Anisotropic Rabi model: lowest level of a sector

A doublet (σz = ±1, σ₊ = σ₋† = |↑⟩⟨↓|) couples to an untruncated oscillator a. In units of a's quantum,
H = a†a + 0.25σz + 0.4(aσ₊ + a†σ₋) + 0.2(a†σ₊ + aσ₋).
Enclose the lowest energy E among the states that H connects to |0,↓⟩ (no quanta).

Bounds are rounded outwards (lower ones down, upper ones up). Gaps, misses and percentage errors come from the printed numbers.

aσ₊ annihilates |0,↓⟩, and a†σ₊ and a†σ₋ alternately generate |0,↓⟩, |1,↑⟩, |2,↓⟩, |3,↑⟩, |4,↓⟩, …. In this chain d(n) = ⟨n|H|n⟩ and β(n) = ⟨n−1|H|n⟩², counting sites from 0.
|2j,↓⟩: d(2j) = 2j − 0.25, β(2j) = 0.16(2j).
|2j+1,↑⟩: d(2j+1) = (2j+1) + 0.25 = 2j + 1.25, β(2j+1) = 0.04(2j+1).
Thus d = −0.25, 1.25, 1.75, 3.25, 3.75, 5.25, 5.75, 7.25, … and β = 0, 0.04, 0.32, 0.12, 0.64, 0.2, 0.96, 0.28, ….

For any weight q > 0, a link can lower the energy by at most qψ(n)² + (β/q)ψ(n−1)², by a completed square. So H ≥ diag R, with R(n) = d(n) − q(n) − β(n+1)/q(n+1) and q(0) = 0. The weights q(2j) = 2j and q(2j+1) = 2j+1 give
R(2j) = 2j − 0.25 − 2j − 0.04 = −0.29,
R(2j+1) = 2j + 1.25 − (2j+1) − 0.16 = 0.09.
So R = −0.29, 0.09, −0.29, 0.09, −0.29, … and E ≥ R(0) = −0.29.

Now keep sites 0 to 3 exact. For the tail, q(2j) = 0.8(2j) and q(2j+1) = 0.8(2j+1) give
R(2j) = 2j − 0.25 − 0.8(2j) − 0.05 = 0.4j − 0.3,
R(2j+1) = 2j + 1.25 − 0.8(2j+1) − 0.2 = 0.4j + 0.25.
Beyond site 3, R(n) ≥ R(4) = 0.5 ≥ x = −0.2794, so there the pivots of H − x, eliminated inwards by p(n) = d(n) − x − β(n+1)/p(n+1), are at least q(n). From q(4) = 3.2, rounding down:
p(3): 3.5294 − 0.64/3.2 → 3.3294
p(2): 2.0294 − 0.12/3.3294 → 1.9933
p(1): 1.5294 − 0.32/1.9933 → 1.3688
p(0): 0.0294 − 0.04/1.3688 → 0.0001
All are positive, so E ≥ −0.2794. The state ψ = (50, −7, 2) has Σψ² = 2553 and Σdψ² = −625 + 61.25 + 7 = −556.75, and the links subtract 2(350√0.04 + 14√0.32) ≥ 155.83, so ⟨H⟩ ≤ (−556.75 − 155.83)/2553 ≤ −0.2791.

The coupling lowers the level by S = d(0) − E ≈ 0.0292. Each row is a separate certificate, whose pivots keep more digits than the worked ones.
last site kept | lower (pivots) | upper (chain cut there) | gap/S | time
1 | −0.2801 | −0.2762 | 0.13 | 3 ms
2 | −0.279249 | −0.279165 | 0.0029 | 4 ms
3 | −0.2792253 | −0.2792218 | 1.2e-4 | 3 ms
4 | −0.279224580 | −0.279224544 | 1.2e-6 | 3 ms

The bound −0.29 misses by 37% of S, of which 74% is ⟨R⟩ − R(0) and 26% the dropped squares. Uncertified, ⟨a†a⟩ ≈ 0.0243 and ⟨σz⟩ ≈ −0.958.

Second-order perturbation theory about site 0 gives −0.25 − 0.04/1.5 ≈ −0.276667, which is too high by 8.8% of S. Fourth order adds (0.04/1.5²)(0.04/1.5 − 0.32/2) ≈ −0.002370, and the sum, −0.279037, is too high by 0.64% of S. Without the odd links (rotating-wave approximation) the lowest level is the unpaired |0,↓⟩, at −0.25, which is too high by 100% of S.

With the couplings scaled by λ, new round weights, and the miss and S taken from each row's upper bound:
λ | bound from the least R | E | its miss/S
0.25 | −0.252500 | [−0.251676, −0.251675] | 49%
0.5 | −0.26000 | [−0.25682, −0.25681] | 47%
1.5 | −0.3400 | [−0.3243, −0.3242] | 21%
2 | −0.41000 | [−0.40736, −0.40735] | 1.7%
3 | −0.8260 | [−0.7824, −0.7823] | 8.2%